11 repelling beads joined by 12 springs

Classical beads a to k move in three dimensions. Each of the springs ab, bc, cd, de, dj, dk, ef, fg, fj, fk, gh, hi has the energy r²/2, and each of the 55 pairs of beads adds 1/r², r being their distance. Springs can cross. Enclose the lowest energy E₀.

Bounds are rounded outwards (lower ones down, upper ones up), the best c down, and energies in other dimensions up. Gaps come from the printed bounds.

For any w > 0, 1/r² ≥ m(w) − wr²/2 with m = √(2w), and equality at w = 2/r⁴. Giving each pair a weight w leaves Σ m(w) plus a quadratic form in the positions, with the matrix Ω = L − L(w), where L is the springs' graph Laplacian and L(w) that of the weights. So Ω ⪰ 0 proves E₀ ≥ Σ m(w).

Equal weights. The degrees are 1, 2, 2, 4, 2, 4, 2, 2, 1, 2, 2, and det(λ − L) = λ(λ − 2)²(λ − 3)(λ³ − 6λ² + 7λ − 1)(λ⁴ − 11λ³ + 37λ² − 42λ + 11). Its lowest nonzero root, 0.16576, must cover the eigenvalue 11w of L(w), so w = 0.01506 (rounded down) and E₀ ≥ 9.54.

Paths. There are 12, 14, 10, 9, 4, 3, 2, 1 pairs at graph distances D = 1, 2, 3, 4, 5, 6, 7, 8. Try w = c/D⁴. By Cauchy–Schwarz a pair's r² is at most D times the sum of r² along a shortest path, so it loads each spring there by c/D³, shared equally among such paths. The loads, divided by c, are
cd fg: 1 + 4/8 + 5/27 + 5/64 + 3/125 + 3/216 + 2/343 + 1/512 = 1.809
bc gh: 1 + 2/8 + 4/27 + 4/64 + 2/125 + 2/216 + 2/343 + 1/512 = 1.4937
de dj dk ef fj fk: 1 + (7/3)/8 + (5/3)/27 + 2/64 + (4/3)/125 + 1/216 + (2/3)/343 + (1/3)/512 = 1.4025
ab hi: 1 + 1/8 + 1/27 + 3/64 + 1/125 + 1/216 + 1/343 + 1/512 = 1.2264
Loads up to 1 keep Ω ⪰ 0, so c ≈ 0.5528. The unrounded c gives m ≈ 1.0515, 0.2629, 0.1168, 0.0657, 0.0421, 0.0292, 0.0215, 0.0164 and E₀ ≥ 18.37. Testing Ω directly allows c = 0.6582, for 20.04.

Free weights. E is convex in the Gram matrix of the beads, so its minimum in 10 dimensions is easy to find, and its unrounded distances give the best w, here rounded down.
pairs | D | r | w | m
ab hi | 1 | 1.247 | 0.826 | 1.285302
bc gh | 1 | 1.322 | 0.655 | 1.144552
cd fg | 1 | 1.438 | 0.468 | 0.967471
de dj dk ef fj fk | 1 | 1.348 | 0.606 | 1.100909
ac gi | 2 | 2.569 | 0.0459 | 0.302985
bd fh | 2 | 2.760 | 0.0344 | 0.262298
ce cj ck eg gj gk | 2 | 2.546 | 0.0476 | 0.308545
df | 2 | 1.807 | 0.187 | 0.611555
ej ek jk | 2 | 1.732 | 0.222 | 0.666333
ad fi | 3 | 4.007 | 0.00775 | 0.124499
be bj bk eh hj hk | 3 | 3.797 | 0.00962 | 0.138708
cf dg | 3 | 3.245 | 0.018 | 0.189737
ae aj ak ei ij ik | 4 | 5.011 | 0.00317 | 0.079624
bf dh | 4 | 4.567 | 0.00459 | 0.095812
cg | 4 | 4.683 | 0.00416 | 0.091214
af di | 5 | 5.814 | 0.00175 | 0.059161
bg ch | 5 | 6.004 | 0.00153 | 0.055317
ag ci | 6 | 7.252 | 0.000723 | 0.038026
bh | 6 | 7.326 | 0.000694 | 0.037256
ah bi | 7 | 8.573 | 0.00037 | 0.027203
ai | 8 | 9.821 | 0.000215 | 0.020736
Ω has the diagonal 0.108, 0.449, 0.664, 1.461, 0.223, 1.461, 0.664, 0.449, 0.108, 0.223, 0.223, and exact elimination finds only the positive pivots 0.108, 0.168, 0.207, 0.425, 0.06, 0.158, 0.130, 0.07, 0.0004, 0.0006. So E₀ ≥ 21.6312. Weights of 14 digits (0.01 s) give 21.637814, and with the best of 150 descents in 3D,
21.637814 ≤ E₀ ≤ 21.637815.

Relative to the upper bound, the gap is 56% with equal weights, 15% with paths, 7.4% with the best c and under 0.0001% with free weights. The relaxed optimum spans 3 dimensions (numerically), with Σx² = 87.7, 1.50, 1.50 along its principal axes. The best energies found in 1D (29.6448) and in 2D (22.7471) obey the same bound.